Stark shift of cyclopropanone at 15 kV/cm

Treat cyclopropanone (SMILES O=C1CC1) as a rigid rotor with principal axes a, b and c, ignoring nuclear spin. Its calculated dipole (B3LYP/def2-SVPD) is 3.07 D along the a axis. With no angular momentum about the field, a state is a function of the field's direction n = (x, y, z) in the frame (a, b, c). In GHz, with its rounded rotational constants, a coupling of 0.5034 per D·kV/cm and L = −i n×∇ on the unit sphere,

H = 20.3 L_x² + 7.41 L_y² + 5.86 L_z² − 23.2x.

Bound its lowest eigenvalue E, and how well 15 kV/cm orients the dipole. All claims are about this model, not about experiment.

Bounds, including derived ones and any figure marked "at least", are rounded outwards (lower ones down, upper ones up). Gaps and percentages come from the printed bounds.

The field term alone gives E ≥ −23.2. To use the kinetic energy, take Barta's bound E ≥ min Hψ/ψ with ψ = exp(k·n). The linear part of this local energy is (13.27k_x − 23.2)x, when k_y = k_z = 0, and the rest is −20.3(n×k)_x² − 7.41(n×k)_y² − 5.86(n×k)_z². Cancelling the linear part, with k ≈ (1.75, 0, 0), proves E ≥ −22.7. The better choice k = (1, 0, 0) has

Hψ/ψ ≈ −9.93x − 5.86y² − 7.41z².

Add 7.42(x² + y² + z² − 1), which is zero, and complete the squares:

7.42(x − 0.6691)² + 1.56y² + 0.01z² − 10.742.

Done in exact fractions, this gives E ≥ −10.75.

From above, k = (1.24, 0, 0) has |⟨n⟩| = coth 2|k| − 1/(2|k|) = 0.610899, with |k| = 1.24000, and energy (0.610899/1.24000)(6.635·1.24² − 23.2·1.24). Hence E ≤ −9.146.

For a convergent ladder, keep the spherical harmonics up to J, and within the rest replace the field term by its minimum, −23.2. That lowers H and leaves only shell J + 1 coupled; higher shells lie above 5.86(J + 2)(J + 3) − 23.2. At J = 0 the coupled levels solve E = −23.2²/[3(−9.93 − E)], the rest of shell 1 lies at 2.96 and 4.51, and the bound is the least of all these.

J | lower | Ritz (upper) | gap/|E| | time
0 | −20 | 0 | 217% | 5 ms
1 | −10.1 | −8.3 | 20% | 5 ms
2 | −9.231 | −9.188 | 0.47% | 7 ms
3 | −9.21965 | −9.21922 | 0.0047% | 6 ms
4 | −9.2195721 | −9.2195701 | 2.2×10⁻⁵% | 8 ms
5 | −9.2195719 | −9.2195718 | 1.1×10⁻⁶% | 8 ms

So the exponentials miss E by 17% from below and 0.80% from above, and the ladder passes them at J = 1 and J = 2. Second-order perturbation theory, −(23.2²/13.27)/3 = −13.52, is too low by at least 4.3. Harmonic libration about the field, with quanta 16.49 and 18.54, gives half their sum less 23.2, or −5.685, too high by at least 3.5.

E is concave in the field, and its slope against the relative field is −23.2⟨cos⟩, for the angle between dipole and field. At 14.85 and 15.15 kV/cm it is at least −9.07755 and −9.36209, against at most −9.21957 midway. So (−9.07755 + 9.21957)/0.01 ≤ 23.2⟨cos⟩ ≤ (−9.21957 + 9.36209)/0.01, and for cyclopropanone ⟨cos⟩ lies in [0.6121, 0.6144]. The next eigenvalue of this H, 13.27 above E without a field, lies in [16.90068, 16.90069] by the last row's matrices, which is 26.1202 to 26.1203 above it.

Gaps and ratios use the printed bounds unless stated. Intermediate decimals and uncertified values are each rounded from full precision, but the libration estimate uses the printed ones. The comparisons with E use the table's best bounds, which are tighter than the worked exponentials'.